The best shape of cluster for the spinless model with two repulsions on the square-octagon lattice at n = 1/2

Spinless fermions move on an infinite two-dimensional lattice with sites A, B, C and D in each cell. Each cell's bonds, with the far end's cell offset in brackets, are of three types:
  α (in squares): A–B, A–D, B–C, C–D, with t = 1, V = 4
  β (between squares): A–C(1,0), B–D(0,1), with t = 1, V = 4
  γ (farther pairs): A–C, B–D, with t = 0, V = 3
Each site has four bonds.

  H = Σ_bonds [−t T_ij + V q_i q_j],

with T_ij = c†_i c_j + h.c. and q_i = n_i − ½. There are n = 1/2 fermions per site, or 2 per cell, and e is the ground-state energy per site.

Which of these clusters of nine sites gives the highest lower bound on e? Sites are named by position, so B10 is site B of cell (1,0).
  (a) A00 B00 B01 D01 B02 D02 B03 D03 D04
  (b) A00 B00 C00 B01 D01 D02 A10 C10 C20
  (c) A00 B00 C00 B01 D01 A10 B10 C10 D11
  (d) A00 C00 A10 B10 C10 D10 A20 C20 C30
  (e) A00 B00 C00 D00 A01 D01 C10 A11 C11
  (f) A00 B00 C00 D00 A01 D01 B10 C10 C11
  (g) A00 B00 C00 D00 A01 C01 D01 B10 C10
  (h) A00 B00 C00 D00 A01 B01 C01 D01 D02
  (i) A00 B00 C00 D00 A01 B01 C01 D01 C10

Bounds are rounded outwards (lower ones down, upper ones up). Gaps come from the printed numbers.

Averaging a ground state over the lattice's symmetries keeps its energy and gives equivalent terms equal means. All sites are equivalent. So if a cluster operator h has the same total coefficient, for each type of term, as one cell of H, then 4e = ⟨h⟩, which is at least the lowest level λ of h over all sectors of particle number. Particle–hole symmetry makes a chemical potential unnecessary. A cluster's means refer to the lowest state of h, or to a mixture if there are several. A cell has four α bonds, two β bonds and two γ bonds, so with the sites numbered as listed, equal weights are:
cluster | bonds | shape | weight of a bond (α, β, γ) | of a site
(a) | α 12, β 24 36 58 79, γ 34 56 78 | path | 4, 1/2, 2/3 | 4/9
(b) | α 12 23, β 18 25 46 79, γ 13 45 78 | triangle, six dangling sites | 2, 1/2, 2/3 | 4/9
(c) | α 12 23 67 78, β 18 25 79, γ 13 45 68 | two triangles, three dangling sites | 1, 2/3, 2/3 | 4/9
(d) | α 34 36 45 56, β 15 38 79, γ 12 35 46 78 | four triangles, five dangling sites | 1, 2/3, 1/2 | 4/9
(e) | α 12 14 23 34 56, β 17 26 59, γ 13 24 89 | four triangles, five dangling sites | 4/5, 2/3, 2/3 | 4/9
(f) | α 12 14 23 34 56 78, β 18 26 59, γ 13 24 | four triangles, five dangling sites | 2/3, 2/3, 1 | 4/9
(g) | α 12 14 23 34 57 67 89, β 19 27, γ 13 24 56 | five triangles, two dangling sites | 4/7, 1, 2/3 | 4/9
(h) | α 12 14 23 34 56 58 67 78, β 28 69, γ 13 24 57 68 | eight triangles, one dangling site | 1/2, 1, 1/2 | 4/9
(i) | α 12 14 23 34 56 58 67 78, β 19 28, γ 13 24 57 68 | eight triangles, one dangling site | 1/2, 1, 1/2 | 4/9

Upper bounds come from trial states. Uncorrelated sites, filled at random, have energy 0. A Hartree–Fock state in a doubled cell (densities that differ by up to 0.83 on equivalent sites) gives e ≤ −1.3878. Separate strips holding 15/16 of the bonds, in matrix-product states of bond dimension 50, give e ≤ −1.2904. A gap is the distance from a lower bound to −1.3878, relative to the energy 1.3878 gained over the uncorrelated sites.

N lists the particle numbers in one optimal mixture, with uncertified probabilities.
cluster | equal weights | optimized weights | gap | N | seconds
(a) | −2.8891 | −2.5371 | 83% | 4 (0.50), 5 (0.50) | 0.3
(b) | −2.1114 | −1.5641 | 13% | 4 (0.50), 5 (0.50) | 0.5
(c) | −1.7679 | −1.5575 | 12% | 4 (0.50), 5 (0.50) | 0.4
(d) | −1.8632 | −1.4946 | 7.7% | 3 (0.383), 4 (0.115), 5 (0.116), 6 (0.383), others (0.003) | 0.3
(e) | −1.7571 | −1.5070 | 8.6% | 4 (0.50), 5 (0.50) | 0.5
(f) | −1.6747 | −1.4969 | 7.9% | 4 (0.50), 5 (0.50) | 0.3
(g) | −1.5881 | −1.4616 | 5.3% | 3 (0.04), 4 (0.46), 5 (0.46), 6 (0.04) | 0.3
(h) | −1.5720 | −1.4752 | 6.3% | 4 (0.50), 5 (0.50) | 0.3
(i) | −1.6594 | −1.4634 | 5.4% | 3 (0.01), 4 (0.49), 5 (0.49), 6 (0.01) | 0.4

Cluster (g) is best after optimization, while with equal weights (h) is best. More bonds do not settle it: (h) has 14, against 12 in (g). Reweighting helps (b) most, by 0.5473.

The weights of (a) round to
  h = −4 T_12 − 1.6 T_24 − 0.35 T_36 − 0.04 T_58 − 0.01 T_79 + 16 q_1 q_2 + 8.1 q_2 q_4 − 0.09 q_3 q_6 − 0.01 q_5 q_8 + 5.26 q_3 q_4 + 0.67 q_5 q_6 + 0.07 q_7 q_8.
With 0, 1, 2, … fermions the lowest levels are about 7.50, −7.24, −9.79, −10.115, −10.152, −10.152, −10.115, −9.79, −7.24, 7.50. The proved minimum gives e ≥ −10.1524/4 = −2.5381. A separate certificate, not shown, has less rounded coefficients, and its own minimum over all particle numbers gives −2.5371.

The weights of (i) round to
  h = −1.02 T_12 − 0.45 T_14 − 0.62 T_23 − 0.14 T_34 − 0.29(T_56 + T_67)/2 − 1.48(T_58 + T_78)/2 − 0.51 T_19 − 1.49 T_28 + 5.25 q_1 q_2 + 2 q_1 q_4 + 2.68 q_2 q_3 + 0.63 q_3 q_4 + 0.05(q_5 q_6 + q_6 q_7)/2 + 5.39(q_5 q_8 + q_7 q_8)/2 + 1.52 q_1 q_9 + 6.48 q_2 q_8 + 2.38 q_1 q_3 + 2 q_2 q_4 + 1.34 q_5 q_7 + 0.28 q_6 q_8.
The levels are about 7.50, −1.78, −5.35, −5.855, −5.853, −5.853, −5.855, −5.35, −1.78, 7.50. The proved minimum gives e ≥ −5.8550/4 ≥ −1.4638. A separate certificate with less rounded coefficients gives −1.4634.

For (g), h is the sum over rows of the coefficient times the average of the operators.
operators | equal share | mean at equal shares (uncertified) | optimized coefficient, rounded
T_ij on α bonds, total −4:
  T_12 | 1/7 | 0.17 | −1.21
  T_14 | 1/7 | 0.24 | −0.59
  T_23 | 1/7 | 0.25 | −0.66
  T_34 | 1/7 | 0.86 | −0.26
  T_57, T_67 | 2/7 | 0.34 | −1.08
  T_89 | 1/7 | 0.43 | −0.2
T_ij on β bonds, total −2:
  T_19 | 1/2 | 0.66 | −0.56
  T_27 | 1/2 | 0.76 | −1.44
q_i q_j on α bonds, total 16:
  q_1 q_2 | 1/7 | −0.10 | 5.46
  q_1 q_4 | 1/7 | −0.07 | 2.1
  q_2 q_3 | 1/7 | −0.06 | 3.07
  q_3 q_4 | 1/7 | −0.21 | 0.89
  q_5 q_7, q_6 q_7 | 2/7 | −0.03 | 4.59
  q_8 q_9 | 1/7 | −0.17 | −0.11
q_i q_j on β bonds, total 8:
  q_1 q_9 | 1/2 | −0.21 | 2.6
  q_2 q_7 | 1/2 | −0.20 | 5.4
q_i q_j on γ bonds, total 6:
  q_1 q_3 | 1/3 | 0.04 | 2.4
  q_2 q_4 | 1/3 | 0.03 | 2.03
  q_5 q_6 | 1/3 | −0.20 | 1.57
The levels are about 7.50, −1.61, −5.08, −5.848, −5.846, −5.846, −5.848, −5.08, −1.61, 7.50. The proved minimum gives e ≥ −5.8484/4 = −1.4621. A separate certificate with less rounded coefficients gives −1.4616. Equal weights let ⟨T_34⟩ exceed ⟨T_12⟩ by 0.69, and the optimum brings both to about 0.37.

The gap 0.0738 of (g) splits among the terms of H by the difference of their uncertified means:
term | coefficient per site | mean in the bound | in the best trial state | part of the gap
T_ij on α bonds | −1 | 0.370 | 0.305 | 0.065
T_ij on β bonds | −0.5 | 0.506 | 0.324 | 0.091
q_i q_j on α bonds | 4 | −0.148 | −0.195 | −0.188
q_i q_j on β bonds | 2 | −0.191 | −0.198 | −0.014
q_i q_j on γ bonds | 1.5 | 0.089 | 0.169 | 0.120

Two shapes can share H, each adding its own λ. Pairing (g) with (a), (b), (c), (d), (e), (f), (h) or (i) gains nothing at this precision.

Result: −1.4616 ≤ e ≤ −1.3878, a gap of 5.3%. The lower bound comes from the separate certificate for cluster (g).

With V set to zero, the optimized bounds become (a) −1.1181, (b) −0.8661, (c) −0.8661, (d) −0.8091, (e) −0.8363, (f) −0.8287, (g) −0.8048, (h) −0.7952 and (i) −0.8089, so now (h) is best.